Grand potential of free fermions on the stacked Lieb lattice at T = 1/4

The infinite stacked Lieb lattice has sites A, B and C in each cell (r₁,r₂,r₃). The bonds are A–A(0,0,1), A–B, A–B(−1,0,0), A–C, A–C(0,−1,0), B–B(0,0,1), C–C(0,0,1) and their translates, where a bare letter means cell 0. Spinless fermions hop with the one-particle matrix h, whose elements are −1 on every bond, with site energies 1 on A and −1 on B, C measured from the chemical potential. With Boltzmann's constant 1, bound W = −1/6 − T ln 2 − Ω, where Ω is the grand potential per site.

Bounds are rounded outwards (lower ones down, upper ones up), and the gaps between them come from the printed numbers.

Over h's eigenvalues ε, Ω = ⟨ε⟩/2 − T⟨ln 2cosh(ε/2T)⟩. So W is the mean of g(x) = (1/4) ln cosh(2√x) over the spectrum of x = h². As a sum of T ln(1 + x/ν²) over Matsubara frequencies ν, g has derivatives of alternating sign. The absolute entries of h map the site weights (3, 2, 2) to (17, 12, 12), at most 6 times as much, so x ≤ 36.

Summing the squares in a row of hᵏ gives the diagonal of h²ᵏ.
At A, h²: 7×1² = 7; h⁴: 7² + 10×2² + 6×1² = 95; h⁶: 2×18² + 4×12² + 11² + 18×3² + 18×1² = 1525; h⁸: 95² + 8×36² + 2×34² + 2×32² + 4×22² + 8×6² + 42×4² + 4×2² + 6×1² = 26671.
At B and C, h²: 5×1² = 5; h⁴: 5² + 6×2² + 8×1² = 57; h⁶: 4×12² + 9² + 18×3² + 14×1² = 833; h⁸: 57² + 4×36² + 2×24² + 2×22² + 6×20² + 12×6² + 30×4² + 2×2² + 16×1² = 13889.

For k = 0, 1, …, the moments mₖ = ⟨xᵏ⟩ begin 1, 17/3, 209/3, 3191/3, 54449/3, 331929, 19096247/3, 379173217/3. The means of (36 − x)xᵏ begin 91/3, 403/3, 4333/3, 60427/3, 321459, 16752085/3.

A Gauss, Radau or Lobatto rule replaces the spectrum by a few weighted nodes with the same moments up to order K, fixing none, one or both ends of x's range as nodes. The others are the roots of a polynomial that is orthogonal under the weight which vanishes at those ends. The rule integrates a Hermite interpolant of g, whose remainder has one sign, so rules with a node at 0 give lower bounds and the others upper bounds.
K = 1: Lobatto gives (91/108) g(0) + (17/108) g(36), so W ≥ 0.444.
   Gauss gives g(17/3), so W ≤ 1.017.
K = 2: Radau gives (338/627) g(0) + (289/627) g(209/17), so W ≥ 0.728.
   Radau gives (49/51) g(31/7) + (2/51) g(36) ≈ 0.845 + 0.111, so W ≤ 0.956.
K = 3: Lobatto gives 0.4955 g(0) + 0.49485 g(4333/403) + 0.009615 g(36) ≈ 0 + 0.7256 + 0.0272, so W ≥ 0.752.
   Gauss, from the roots of 169x² − 3010x + 5283, gives 0.7336 g(1.974) + 0.2664 g(15.84) ≈ 0.389 + 0.484, so W ≤ 0.873.
K = 4: Radau, from the roots of 587x² − 14373x + 66520, gives 0.3904 g(0) + 0.4534 g(6.196) + 0.15623 g(18.290) ≈ 0 + 0.4857 + 0.3070, so W ≥ 0.792.
   Radau, from the roots of 12883x² − 208481x + 309844, gives 0.6929 g(1.656) + 0.30433 g(14.53) + 0.0027331 g(36) ≈ 0.327 + 0.527 + 0.008, so W ≤ 0.862.
K = 5: Lobatto, from the roots of x² − 22.738x + 94.532, gives 0.3695 g(0) + 0.4439 g(5.476) + 0.1859 g(17.26) + 0.0007417 g(36) ≈ 0 + 0.442 + 0.354 + 0.002, so W ≥ 0.798.
   Gauss, from the roots of 350559x³ − 10627283x² + 76125020x − 63885654, gives 0.5710 g(0.9651) + 0.329065 g(9.52428) + 0.09994 g(19.83) ≈ 0.1843 + 0.4507 + 0.2052, so W ≤ 0.841.

Gaps are relative to the last row's midpoint, W ≈ 0.824, and some odd K are skipped.
K | W ≥ | W ≤ | gap/W
6 | 0.810 | 0.837 | 3.3%
7 | 0.813 | 0.831 | 2.2%
8 | 0.818 | 0.830 | 1.5%
10 | 0.8214 | 0.8263 | 0.59%
12 | 0.8227 | 0.8249 | 0.27%
14 | 0.8232 | 0.8243 | 0.13%
These rules and 14 exact moments took 0.3 s. The high-temperature series begins 17/6 − 209/9 + 51056/135 − 7405064/945 ≈ −7478, with growing terms. At K = 8, knowing only x ≤ 72 gives W ≤ 0.830, and having no ceiling W ≤ 0.831, which multiply the gap by 1.0 and 1.1.

The derivatives of ½√x tanh(√x/2T) and of √x alternate too. At K = 14, the first gives the energy −1.1336 ≤ ⟨H − μN⟩ ≤ −1.1284 per site, hence for the entropy s = (⟨H − μN⟩ − Ω)/T, 0.118 ≤ s ≤ 0.144. The second gives −1.154 ≤ Ω ≤ −1.135 at T = 0.